Rydberg blockade on an elongated square cupola, at detuning Δ = 0.5

Among 20 atoms, the blockaded pairs are the path 1–2–…–8, the path 9–10–…–16, 1–8, 1–9, 1–17, 2–10, 2–17, 3–11, 3–18, 4–12, 4–18, 5–13, 5–19, 6–14, 6–19, 7–15, 7–20, 8–16, 8–20, 9–16, 17–18, 17–20, 18–19, 19–20. No such pair may be doubly excited. In units of half the Rabi frequency, H = −Σ σˣᵢ − Δk on the allowed configurations, where k counts excited atoms and Δ = 0.5. Bound the lowest energy E₀.

Bounds, including those on Hψ/ψ, ⟨k⟩ and the cliques' levels, are rounded outwards (lower ones down, upper ones up). Widths come from the printed bounds.

Keeping the blockade only inside the cliques {1,2,17}, {3,4,18}, {5,6,19}, {7,8,20}, {9,10}, {11,12}, {13,14}, {15,16} enlarges the space, which can only lower the energy. Each clique is then a superatom whose drive grows as √size, with lowest level −(0.5 + √(0.25 + 4×3))/2 = −2 and −(0.5 + √(0.25 + 4×2))/2 > −1.687, so E₀ ≥ −4×2 − 4×1.687 = −14.748.

Off-diagonal elements are ≤ 0, so E₀ ≥ min Hψ/ψ for any ψ > 0 (Barta). The N(k) configurations with k excitations leave at most F(k) atoms free to be excited. Take ψ = 0.74ᵏ. Then Hψ/ψ (last column) is lowest for an excited set that leaves the most free:
k | N | such a set | its free atoms | F | −k/0.74 − 0.5k − 0.74F ≥
0 | 1 | {} | {1…20} | 20 | −14.8
1 | 20 | {9} | {2…8,11…15,17,18,19,20} | 16 | −13.7
2 | 154 | {1,10} | {3…7,12…16,18,19,20} | 13 | −13.33
3 | 584 | {1,10,16} | {3…7,12,13,14,18,19,20} | 11 | −13.7
4 | 1168 | {1,3,10,12} | {5,6,7,14,15,16,19,20} | 8 | −13.33
5 | 1240 | {1,3,10,12,16} | {5,6,7,14,19,20} | 6 | −13.7
6 | 676 | {1,3,10,12,14,16} | {5,7,19,20} | 4 | −14.07
7 | 168 | {1,3,5,10,12,14,16} | {7,20} | 2 | −14.44
8 | 14 | {1,3,5,7,10,12,14,16} | {} | 0 | −14.82
So this ψ gives E₀ ≥ −14.82. From above, ψ = 0.7ᵏ weights the rows by N×0.49ᵏ ≈ 1, 9.80, 37.0, 68.7, 67.3, 35.0, 9.36, 1.14, 0.0465. The unrounded weights give ⟨k⟩ ≥ 3.4824, so E₀ ≤ −(0.5 + 2/0.7)⟨k⟩ ≤ −11.69.

Now let ψ be any function of k. Barta gives E₀ ≥ −13.68 if every ratio r(k) = ψ(k+1)/ψ(k) has F(k)r(k) ≤ 13.68 − 0.5k − k/r(k−1). Rounding each down:
  r(0) = 13.68/20 → 0.684
  r(1) = (13.68 − 0.5 − 1/0.684)/16 → 0.732
  r(2) = (13.68 − 1 − 2/0.732)/13 → 0.765
  r(3) = (13.68 − 1.5 − 3/0.765)/11 → 0.75
  r(4) = (13.68 − 2 − 4/0.75)/8 → 0.793
  r(5) = (13.68 − 2.5 − 5/0.793)/6 → 0.812
  r(6) = (13.68 − 3 − 6/0.812)/4 → 0.822
  r(7) = (13.68 − 3.5 − 7/0.822)/2 → 0.832
and finally 13.68 − 4 − 8/0.832 ≈ 0.065 ≥ 0. This is a tridiagonal eigenproblem with squared off-diagonals (k+1)F(k) = 20, 32, 39, 44, 40, 36, 28, 16. Rayleigh's upper bound replaces F(k) by its mean (k+1)N(k+1)/N(k), giving 20, 2²×154/20 ≈ 30.8, 3²×584/154 ≈ 34.1, 4²×1168/584 ≈ 32.0, 5²×1240/1168 ≈ 26.5, 6²×676/1240 ≈ 19.6, 7²×168/676 ≈ 12.2, 8²×14/168 ≈ 5.33.

Barta's and Rayleigh's bounds, each optimized separately, with parameters counted after symmetry and widths relative to the 7.9401 that driving provably gains below −4:
  ψ(k), from the two tridiagonal eigenvalues (8 parameters): [−13.6758, −11.7320], 24%
  a factor per excited atom (3 parameters): [−14.7430, −11.7113], 38%
  × a function of k (10 parameters): [−13.3935, −11.7514], 21%
  × a factor per free atom (13 parameters, 0.1 s): [−12.4548, −11.9018], 7.0%
  × second-neighbour pair factors (21 parameters, 0.1 s): [−12.2812, −11.9071], 4.7%
  eigenvector (all 4025 configurations): [−11.9402, −11.9401]

Eigenvectors also give E₀ ≥ −11.0263 at Δ = 0.25 and −12.9845 at 0.75. By concavity in Δ, the ground state's ⟨k⟩ lies between 4(11.9401 − 11.0263) = 3.6552 and 4(12.9845 − 11.9401) = 4.1776.